Beyond T2 with three-electron density matrices: BNSi with Si–N at 2.3 Å, (8e, 7o)

The model geometry is linear, with these bond lengths in Å: B–N 1.37; Si–N 1.59. From there Si–N is set to 2.3 Å, the pieces moving rigidly. H is the Coulomb Hamiltonian of 8 electrons in the 7 natural orbitals of a ¹A₁ CASSCF/cc-pVDZ solution, with 9 inner orbitals (6 a₁, 2 b₁, 1 b₂) kept full. This finite model is defined by its integrals in double precision, and its lower bounds say nothing about the continuum.

Orbitals (C2v labels; main atomic weights):
1 (a₁): σ(B–N); N 2s 55%, B 2p 36%
2 (a₁): σ(Si–N); Si 3s 66%, N 2p 25%
3 (a₁): nonbonding σ; Si 3s 30%, N 2p 29%, Si 3p 28%
4 (b₂): π(Si–N); N 2p 50%, Si 3p 42%
5 (b₂): π*(Si–N); Si 3p 58%, N 2p 40%
6 (a₁): σ*(Si–N); Si 3p 64%, N 2p 18%
7 (b₁): Si 3pπ

The determinant Φ with occupations |2222000⟩ lies at −367.7921 hartree. E is H's lowest singlet eigenvalue, in millihartree (mEh) from there, and −E will be called the correlation energy. How much of the gap that the two-electron conditions leave do the four three-electron conditions close, and which of them matter?

Energy bounds are rounded outwards (lower ones down, upper ones up). The gaps and percentages that follow come from the printed numbers, except the last sentence's shares, which are rounded to add up to 100%.

⟨H⟩ is linear in the one- and two-electron density matrices (the moments), so its minimum under conditions that every state obeys is a lower bound, here certified in interval arithmetic. The minimizing moments are called the optimum. With annihilators a, occupations n = a†a and their total N, ⟨B†B⟩ ≥ 0 for any linear combination B of monomials aa (D), a†a† (Q) or a†a (G). For aaa (T1) or a†aa (T2), the three-electron terms cancel in ⟨B†B + BB†⟩ ≥ 0. The moments are spin-invariant, and obey the sum rules ⟨X(N − 8)⟩ = ⟨XS_z⟩ = 0 for X = 1 or a†a.

Full CI (152 ¹A₁ functions) gives a state Ψ with the leading weights |2222000⟩ 0.786, |2220200⟩ 0.145, |2211110⟩ 0.015, |2112002⟩ 0.0094, |2202002⟩ 0.0081, |2202020⟩ 0.0068. Ψ proves E ≤ −132.4083 and is numerically exact, so a lower bound's gap to that is its own slack. With two-electron moments alone:
conditions | E ≥ | gap | gap over −E | seconds
DQG | −144.29 | 11.8817 | 9.0% | 0.1
DQG+T1 | −138.38 | 5.9717 | 4.5% | 0.2
DQG+T1+T2 | −133.236 | 0.8277 | 0.63% | 1.2

T1 and T2 each ask only that a sum of two squares be positive. With three-electron moments as further unknowns, each square can be held positive alone: ⟨B†B⟩ ≥ 0 for B of type aaa (D3) and a†a†a† (Q3), which add up to T1, and a†aa (E3) and a†a†a (F3), which add up to T2. The sum rules, now also with X = a†a†aa, tie the 56 electron triples to the 28 pairs. The unknowns grow from 245 to 2,255, and the new conditions are matrices of these sizes, by spatial symmetry.
operators | a₁ | a₂ | b₁ | b₂
D3, Q3, spin 1/2 | 40 | 16 | 20 | 36
D3, Q3, spin 3/2 | 8 | 8 | 7 | 12
E3, F3, spin 1/2 | 124 | 48 | 61 | 110
E3, F3, spin 3/2 | 48 | 24 | 27 | 48

Each line below adds some of them to DQG+T1+T2. An eigenvalue is the least value of a condition's mean square over B with coefficients of norm 1, and the last column has those below −10⁻⁵ of the conditions left out, at the optimum found. That optimum is uncertified. Its three-electron moments do not enter ⟨H⟩ and need not be unique, so one violated inequality can sometimes be mended at no cost, even where the whole condition cannot.
added | E ≥ | gap over −E | share of the DQG+T1+T2 gap closed | seconds | eigenvalues
D3 and Q3 | −133.220 | 0.61% | 1.9% | 11 | E3 −0.010, F3 −0.0099
E3 | −132.685 | 0.21% | 67% | 14 | D3 −0.00009, Q3 −0.0011, F3 −0.0018
F3 | −132.4722 | 0.048% | 92% | 14 | D3 −0.0013, Q3 −0.00005, E3 −0.0015
E3 and F3 | −132.4186 | 0.0078% | 99% | 17 | –
all four | −132.4160 | 0.0058% | 99.1% | 20 | –

With D3 and Q3, the optimum violates E3, for example on orbitals 4 [π(Si–N)] and 7 [Si 3pπ]. For B = a†₇↓a₇↑a₄↑, B†B = n₄↑n₇↑(1−n₇↓) = n₄↑n₇↑ − n₄↑n₇↑n₇↓ has the rounded mean 0.0000 in Ψ, but −0.0003 in that optimum. T2 lets this pass, because the optimum's ⟨BB†⟩ is just large enough to make up for it. Imposing this inequality alone gains next to nothing.

With E3, the optimum violates F3, for example on orbitals 1 [σ(B–N)], 2 [σ(Si–N)], 4 [π(Si–N)] and 5 [π*(Si–N)]. Take B₁ = a†₄↑a†₅↑a₁↓ and B₂ = a†₁↑a†₂↑a₂↓.
rounded mean of | Ψ | optimum
B₁†B₁ = n₁↓(1−n₄↑)(1−n₅↑) = n₁↓ − n₁↓n₄↑ − n₁↓n₅↑ + n₁↓n₄↑n₅↑ | 0.00266 | 0.00278
B₂†B₂ = (1−n₁↑)(1−n₂↑)n₂↓ | 0.00001 | −0.00002
B₁†B₂ = a†₁↓a₅↑a₄↑a†₁↑a†₂↑a₂↓ = −a†₁↑a†₁↓a†₂↑a₅↑a₄↑a₂↓ | −0.00006 | −0.00038
The last column's −0.00002 for B₂ is already impossible, and the cross term makes it worse. For B = B₁ + 5B₂, ⟨B†B⟩ = 0.00278 − 25×0.00002 − 10×0.00038 = −0.00152, against 0.00231 in Ψ. T2 lets this pass, because the optimum's ⟨BB†⟩ is about 0.30, which makes up for it. Imposing this 2×2 block alone gains next to nothing.

With F3, the optimum violates E3, for example on orbitals 2 [σ(Si–N)], 3 [nonbonding σ], 5 [π*(Si–N)], 6 [σ*(Si–N)] and 7 [Si 3pπ]. Take B₁ = a†₅↓a₂↓a₂↑, B₂ = a†₅↓a₃↓a₃↑, B₃ = a†₅↓a₇↓a₇↑ and B₄ = a†₅↓a₆↓a₆↑.
rounded mean of | Ψ | optimum
B₁†B₁ = n₂↑n₂↓(1−n₅↓) = n₂↑n₂↓ − n₂↑n₂↓n₅↓ | 0.80943 | 0.80941
B₂†B₂ = n₃↑n₃↓(1−n₅↓) | 0.79593 | 0.79583
B₃†B₃ = (1−n₅↓)n₇↑n₇↓ | 0.02084 | 0.02093
B₄†B₄ = (1−n₅↓)n₆↑n₆↓ | 0.01358 | 0.01353
B₁†B₂ = (1−n₅↓)a†₂↑a†₂↓a₃↓a₃↑ | 0.00933 | 0.00943
B₁†B₃ = (1−n₅↓)a†₂↑a†₂↓a₇↓a₇↑ | −0.04876 | −0.04902
B₁†B₄ = (1−n₅↓)a†₂↑a†₂↓a₆↓a₆↑ | −0.05143 | −0.05186
B₂†B₃ = (1−n₅↓)a†₃↑a†₃↓a₇↓a₇↑ | −0.08115 | −0.08155
B₂†B₄ = (1−n₅↓)a†₃↑a†₃↓a₆↓a₆↑ | −0.07409 | −0.07396
B₃†B₄ = (1−n₅↓)a†₇↑a†₇↓a₆↓a₆↑ | 0.00525 | 0.00457
For B = 2B₁ + 3B₂ + 12B₃ + 19B₄, the last column gives ⟨B†B⟩ = 4×0.80941 + 9×0.79583 + 144×0.02093 + 361×0.01353 + 12×0.00943 − 48×0.04902 − 76×0.05186 − 72×0.08155 − 114×0.07396 + 456×0.00457 = −0.10192, against 0.27217 in Ψ. T2 lets this pass, because the optimum's ⟨BB†⟩ is about 74, which makes up for it. Imposing this 4×4 block alone gains next to nothing.

The optima can be compared with Ψ. In this selection, n with no arrow counts both spins, and S is an orbital's spin.
rounded mean of | Ψ | all four | DQG+T1+T2 | DQG
n₁ | 1.998 | 1.998 | 1.998 | 1.998
n₂ | 1.960 | 1.960 | 1.959 | 1.948
n₃ | 1.925 | 1.925 | 1.921 | 1.906
n₄ | 1.667 | 1.667 | 1.672 | 1.658
n₅ | 0.337 | 0.337 | 0.332 | 0.347
n₆ | 0.062 | 0.062 | 0.067 | 0.077
n₇ | 0.050 | 0.050 | 0.051 | 0.067
a†₅↑a†₅↓a₄↓a₄↑ | −0.354 | −0.354 | −0.350 | −0.349
a†₆↑a†₆↓a₃↓a₃↑ | −0.096 | −0.096 | −0.098 | −0.105
a†₇↑a†₇↓a₃↓a₃↑ | −0.096 | −0.096 | −0.098 | −0.109
S₅·S₆ | −0.012 | −0.012 | −0.013 | −0.011
S₂·S₃ | −0.012 | −0.012 | −0.013 | −0.010

So −132.4160 ≤ E ≤ −132.4083. The three-electron conditions divide the gap by about 0.8277/0.0077 = 107, for 17 times the run time. What is left is the sum of the certificate's squares in Ψ. In the one found, before rounding, E3 holds 49%, F3 holds 45%, Q3 holds 5% and the others 1%.